The spatial extent of 1,2,3-triazine from energy bounds alone

1,2,3-Triazine, C₃H₃N₃, is the planar ring N–N–N–CH–CH–CH, numbered 1 to 6 in that order. The ring atoms lie on a circle in the yz plane, with z pointing from its centre to N2 and numbers increasing from +z towards +y, and outside bonds are radial. Its bonds, and their symmetric copies, are N1–N2 = 1.32, N3–C4 = 1.33, C4–C5 = 1.39 and C–H = 1.09 Å. Ĥ is the Coulomb Hamiltonian of 6 π electrons (36 more are frozen) in 6 orbitals: π₁² π₂² π₃² of Hartree–Fock (RHF) in cc-pVDZ, and the 3 virtual π combinations closest to the STO-3G space. Its rounded integrals define a finite-basis problem, not the continuum one. Energies are in mEh, with totals counted from E(RHF) = −278.631 Eh. The Fock levels are π₁ −613 (27% on N2), π₂ −435 (30% each on N1 and N3), π₃ −414 (41% on C5), π₄ 152 (38% on N2), π₅ 172 (30% each on C4 and C6) and π₆ 396 (22% on C5). Percentages are uncertified weights of orbitals on atoms and, below, of vectors in excitations i → a of the RHF determinant (only the largest are listed).

ψ is the lowest of 95 ¹A₁ states (in C₂v), and A is the spatial extent, Σr² over the 6 active electrons, about the centre of nuclear charge (in a₀²). Operators are projected on these states. Enclose ⟨A⟩ in ψ from the concavity of the lowest energy of Ĥ + λA, using a sharp floor under the second level and these trial states, found anew at each λ in fixed orbitals: configuration interaction truncated by excitation rank. Bounds are rounded outwards. Widths are taken from the printed bounds; other table entries, intermediate steps and diagnostics use unrounded values.

As exceptions, the worked example's bounds on ⟨A⟩, its δ, each λ* and ratios quoted in the text come from the printed numbers. The Ritz bound U is rounded up, and Temple's L down.

Shell by shell, RHF gives 2×8.713 (π₁) + 2×9.473 (π₂) + 2×9.750 (π₃) ≈ 55.87. A's spectrum lies between A₋ = 52.82 and A₊ = 56.91. With ψ as a trial state, the lowest ¹A₁ level of Ĥ + λ(A − 55.87) obeys E₀(λ) ≤ E₀(0) + λ(⟨A⟩ − 55.87). So ⟨A⟩ is enclosed by a Ritz bound U ≥ E₀(0) and Temple's L = E − σ²/(β − E) ≤ E₀(±λ), where E and σ are a trial state's mean energy and spread. β is the second level (at λ = 0, 30% π₃ → π₄) rounded down, and is proved by an untimed Cholesky factorization after lifting the lowest state. λ is in mEh per a₀².

CISD (31 functions) has U = −77.2. At λ = 100, L = −88.12 − 98.343²/(179 + 88.12) ≈ −124.4, so ⟨A⟩ ≥ 55.87 + (−124.4 + 77.2)/100 ≈ 55.39. At λ = −200, L = −75.74 − 82.588²/(352 + 75.74) ≈ −91.7, so ⟨A⟩ ≤ 55.87 + (−77.2 + 91.7)/200 ≈ 55.95.
λ | E | σ | β | L | ⟨A⟩
−1000 | −222.5 | 115 | 95 | −264.1 | ≤ 56.06
−500 | −108.2 | 92.4 | 295 | −129.4 | ≤ 55.98
−200 | −75.7 | 82.6 | 352 | −91.7 | ≤ 55.95
−100 | −73.6 | 83.4 | 326 | −91.1 | ≤ 56.01
−50 | −74.6 | 85.3 | 298 | −94.2 | ≤ 56.21
0 | −77.2 | 88.3 | 263 | −100.2 | –
20 | −78.8 | 89.9 | 248 | −103.5 | ≥ 54.55
50 | −81.6 | 92.6 | 223 | −109.9 | ≥ 55.21
100 | −88.1 | 98.3 | 179 | −124.4 | ≥ 55.39
200 | −108.6 | 115 | 78 | −179.3 | ≥ 55.35
500 | −309.5 | 239 | −301 | −6999.8 | ≥ 42.02

Summed over excited states, the uncertified curvature −E₀″(0) is χ = 2×0.186²/408 (47% π₂ → π₅) + 2×0.294²/559 (25% π₂ π₃ → π₄ π₅) + 2×0.163²/578 (32% π₂ π₃ → π₄ π₅) + 2×0.160²/665 (28% π₁ → π₆) + … ≈ 0.000827. If the uncertainty δ = U − L(0) = 23.0 and χ stayed constant, ±λ would give a width of 2δ/λ + χλ, which is least, 0.39, at λ* = √(46.0/0.000827) ≈ 240. At the two best λ, though, E − L is 36 and 16. Of the actual 0.56, rounding aside, about 63% comes from the errors of L, 21% from curvature and the rest from the error of U. Upper bounds E cannot replace L: doing so at λ = ±20 would claim [55.7929, 55.8073], and miss the true 55.7853.

For each trial space, trying round λ in a range set by λ*, the excitation gap and A's spread, and with the width in units of 0.0860, the distance from RHF's 55.8713 to the uncertified true 55.7853:
trial | dimension | ms each | δ | λ* | best λ tried | lower | upper | width
RHF | 1 | <0.1 | 240 | 760 | 100, −500 | A₋ | 56.7 | 45
CISD | 31 | 0.2 | 23 | 240 | 100, −200 | 55.39 | 55.95 | 6.5
CISDT | 64 | 0.2 | 19 | 210 | 100, −200 | 55.46 | 55.92 | 5.3
CISDTQ | 89 | 0.3 | 0.39 | 31 | ±20 | 55.755 | 55.812 | 0.66
CISDTQ5 | 94 | 0.4 | 0.38 | 30 | ±20 | 55.756 | 55.811 | 0.64

From CISD to CISDTQ5, δ shrinks 61-fold and the width 10-fold. The RHF value, 55.8713, is first excluded by CISDTQ, and CISDTQ5 proves that correlation in this space lowers ⟨A⟩ by 0.060 to 0.116 a₀². Of the uncertified shift, −0.086, changes of occupation (chiefly π₁ −0.048, π₂ −0.089, π₃ −0.095, π₄ +0.105 and π₅ +0.089) supply −0.107. The other 0.021 is off-diagonal, A_pq times the density matrix, with its largest terms from π₂–π₅ (2×0.272×0.0267 ≈ 0.015) and π₁–π₃ (2×0.183×0.0200 ≈ 0.0073).